Is there a complete gap above band 2 of a hexagonal lattice with plane group p6?

An atom in the infinite continuum has H = −∇² + V with

V = 1.5 [cos x + cos y + cos(x − y)] + 0.5 [cos(4x − y) + cos(3x − 4y) + cos(x + 3y)].

The coordinates are the phases bᵢ·r of the cell's reciprocal basis, so ∇² = ∂x² + ∂x∂y + ∂y², with energies in units of ħ²b₁²/2m. Reciprocal vectors G = (h, j) have integer entries, and |G|² = h² + hj + j². Bound Δ = min E₃(k) − max E₂(k), over the whole Brillouin zone of the primitive cell.

Bounds are rounded outwards (lower ones down, upper ones up), and squared distances are rounded up. Percentages and bounds on Δ come from the printed numbers, unless marked “before rounding” or “by slope”.

Term by term V ≥ −(1.5×3 + 0.5×3) = −6, and subdividing the cell proves V ≥ v = −3.01.

Symmetry and time reversal leave 1/6 of the zone, a triangle with corners Γ = (0, 0), K′ = (2/3, −1/3) and K = (1/3, 1/3), where |k|² ≤ 1/3. Plane waves up to a cutoff give upper bounds. On the rest H(k) ≥ d(G) = (|G| − |k|max)² − 3.01. If every d exceeds 0.1, subtracting Σ V|G⟩⟨G|V/(d − 0.1) over them (Schur) gives a lower matrix, whose levels below 0.1 are lower bounds at every k. Where a coarse search puts the edges, the two matrices give:

G² up to | waves | least d | E₂ at Γ | E₃ at K′
3 | 13 | (√4 − 0.577)² − 3.01 ≈ −1.0 | ≤ −0.499, no lower bound | ≤ 0.007, no lower bound
4 | 19 | (√7 − 0.577)² − 3.01 ≈ 1.3 | [−0.830, −0.622] | [−0.353, −0.028]
13 | 55 | (√16 − 0.577)² − 3.01 ≈ 8.7 | [−0.673, −0.654] | [−0.099, −0.083]
27 | 97 | (√28 − 0.577)² − 3.01 ≈ 19.2 | [−0.66505, −0.66486] | [−0.09317, −0.09228]
49 | 187 | (√52 − 0.577)² − 3.01 ≈ 41.0 | [−0.664995, −0.664992] | [−0.093023, −0.093019]

With 187 waves, the symmetry points and corners show that Δ ≤ −0.093 + 0.665 = 0.572:

k | levels for V = 0 | lower bands, roughly | E₂ | E₃
Γ | 0, 1 (×6) | −1.14 | [−0.665, −0.664] | [−0.047, −0.046]
M = (1/2, 0) | 1/4 (×2), 3/4 (×2) | −1.03 | [−0.893, −0.892] | [−0.076, −0.075]
K′ | 1/3 (×3) | −0.97 | [−0.967, −0.966] | [−0.094, −0.093]

In between, use that H(k) − |k|² is affine in k. Cut the domain into six cells and freeze the two lowest states of each centre. Their top Ritz value is at least E₂ and convex in k, so the corners prove E₂ ≤ −0.652:

corners | top Ritz value there
Γ, (1/12, −1/24), (1/12, 1/12) | −0.652, −0.669, −0.686
(1/12, −1/24), (1/6, −1/12), (1/12, 1/12) | −0.669, −0.696, −0.685
(1/12, 1/12), (1/6, −1/12), (1/6, 1/6) | −0.701, −0.664, −0.770
(1/6, −1/12), (1/3, −1/6), (1/6, 1/6) | −0.687, −0.764, −0.729
(1/6, 1/6), (1/3, −1/6), K | −0.784, −0.672, −0.895
(1/3, −1/6), K′, K | −0.752, −0.860, −0.744

For E₃, cut the domain afresh, and in each cell add to the lower matrix a large multiple of the projector on the centre's two lowest states. That has rank two, so the least eigenvalue μ is still at most E₃. For any point c, μ − |k − c|² is concave in k, so its least value at the corners bounds the whole cell. With rounded entries this gives E₃ ≥ −0.138:

corners | μ there | c | squared distance to c | least difference
Γ, (1/3, −1/6), (1/6, 1/6) | −0.112, −0.095, −0.094 | (0.13, 0) | 0.017, 0.036, 0.036 | −0.131
(1/6, 1/6), (1/3, −1/6), (1/3, 1/12) | −0.100, −0.126, −0.078 | (0.28, −0.05) | 0.036, 0.011, 0.028 | −0.137
(1/6, 1/6), (1/3, 1/12), K | −0.075, −0.090, −0.114 | (0.31, 0.27) | 0.047, 0.032, 0.007 | −0.122
(1/3, −1/6), (1/2, 0), (1/3, 1/12) | −0.112, −0.077, −0.092 | (0.36, −0.09) | 0.009, 0.041, 0.027 | −0.121
(1/3, −1/6), K′, (1/2, 0) | −0.083, −0.119, −0.113 | (0.57, −0.18) | 0.054, 0.019, 0.025 | −0.138
(1/3, 1/12), (1/2, 0), K | −0.078, −0.102, −0.126 | (0.39, 0.21) | 0.027, 0.034, 0.012 | −0.138

Conversely, E₂ ≥ −0.6649941 at Γ and E₃ ≤ −0.0930199 at K, so Δ ≤ 0.5719742. The slack is the distance to that, as a share of its size. Now bisect the worst cell repeatedly, each half keeping its parent's bound if that is better. Here the corner values and distances aren't rounded. For comparison, the last column uses only that √(E + 3.01) has slope at most 1 in k, with at least as many cells.

cells | max E₂ ≤ | min E₃ ≥ | Δ ≥ | slack | time | Δ ≥, by slope
1 + 1 | −0.492 | −0.307 | 0.185 | 68% | 26 ms | −1.371
6 + 6 | −0.652 | −0.137 | 0.515 | 10% | 0.2 s | −0.459
24 + 24 | −0.6649 | −0.1020 | 0.5629 | 1.6% | 0.8 s | 0.084
24 + 100 | −0.6649889 | −0.0930233 | 0.5719656 | 0.0015% | 2.8 s | 0.376

So 0.5719656 ≤ Δ ≤ 0.5719742, and the gap is complete. Before rounding, the cutoff's uncertainty in the two levels behind the upper bound makes up 53% of this interval. Discarding the cells whose bounds rule them out puts the maximum within 0.0046 of Γ and the minimum within 0.0091 of K, up to symmetry, so the gap is indirect.

The same proof at other depths gives:

V scaled by | max E₂ | min E₃ | Δ
0.25 | [0.612, 0.613] | [0.517, 0.519] | [−0.096, −0.093]
0.5 | [0.203, 0.204] | [0.408, 0.410] | [0.204, 0.207]
0.75 | [−0.224, −0.223] | [0.179, 0.182] | [0.402, 0.406]
1 | [−0.6649941, −0.6649889] | [−0.0930233, −0.0930199] | [0.5719656, 0.5719742]

The gap opens between 0.25 and 0.5 times this depth.